The spin of four strongly repelling electrons on a square pyramid

The five sites have one orbital each, and the eight bonds are 1–2–3–4–5, 1–4, 1–5, 2–5 and 3–5. The Hamiltonian is H = −t Σ hᵢⱼ + U Σ nᵢ↑nᵢ↓, where hᵢⱼ = Σσ (c†ᵢσ cⱼσ + h.c.) hops along a bond. Here t = 1, so energies are in units of t.

This finite Hubbard model holds four electrons, and E(S) is its lowest energy with total spin S. Which spin does the ground state have at large U, and from which U on can that be proved?

Each U that suffices for the proof is rounded up, as are bounds marked ≤. Ratios come from the printed numbers.

The one-electron levels are −3.23607, 0 (twice), 1.23607 and 2. The fully polarized state fills the lowest four, for an energy of −2.0000 at any U. There is one hole, and the product of the matrix elements −t is negative around the loop through sites 1, 2 and 5, so Nagaoka's sign condition fails. Let T be the hopping, P project on states with no doubly occupied site, and Q = 1 − P. At U = ∞ only PTP is left.

S | multiplets in P | in Q | lowest of T | lowest of PTP
0 | 10 | 40 | −6.4721 | −2.5616
1 | 15 | 30 | −6.4721 | −2.6813
2 | 5 | 0 | −2.0000 | −2.0000

The triplet wins at U = ∞, and since that state feels no repulsion, its energy E* ≈ −2.6813 is an upper bound at every U. For another spin, let γ be the height of PTP above E*, and κ the depth of T below E*, so that Q(H − E*)Q ≥ U − κ. With B = QTP, the Schur complement shows that this spin lies above E* once U > κ + ‖B(PTP − E*)⁻¹B†‖, and more crudely once U > κ + ‖B‖²/γ. For S = 0 the crude value is about 3.7908 + 18.00/0.1197. Keeping all of QHQ gives the exact U at which the spin passes E*. Each value is rounded up and verified (<0.01 s in all), and covers every larger U. S = 2 has no states in Q, and stays above E*.

S | κ | γ | ‖B‖² | U that suffices: crude | with the resolvent | with all of QHQ
0 | 3.7908 | 0.1197 | 18.00 | 155 | 153 | 148

So the ground state is a triplet for every U ≥ 148. The crude test asks for 1.05 times that, and the resolvent for 1.03 times. The triplet's own energy is lower at finite U, and an upper bound found at one U holds for all smaller U. Using it in place of E* extends the proof a step at a time.

from U | E(1) ≤ | first other spin to reach it | proved down to U
148 | −2.7729 | 0 | 82.5
82.5 | −2.8445 | 0 | 61.1
61.1 | −2.9004 | 0 | 50.7
50.7 | −2.9441 | 0 | 44.6
44.6 | −2.9789 | 0 | 40.7
40.7 | −3.0064 | 0 | 38.1
38.1 | −3.0277 | 0 | 36.2
36.2 | −3.0452 | 0 | 34.8

Together these prove S = 1 for all U ≥ 34.8, where we stop. Uncertified values of E(S) − E*, for the spins that depend on U, are:

U | S = 0 | S = 1
5 | −2.012 | −1.894
10 | −1.273 | −1.160
20 | −0.678 | −0.636
50 | −0.223 | −0.266
100 | −0.055 | −0.135
200 | 0.031 | −0.068
500 | 0.084 | −0.027

Other electron numbers N < 5 go the same way. Each other spin listed has no states in Q, and so stays above E* at every U.

N | E* | other S | κ | γ
2 | −4.8730 (S = 0) | 1 | −1.6369 | 1.6369
3 | −3.8188 (S = 1/2) | 3/2 | −0.5827 | 0.5827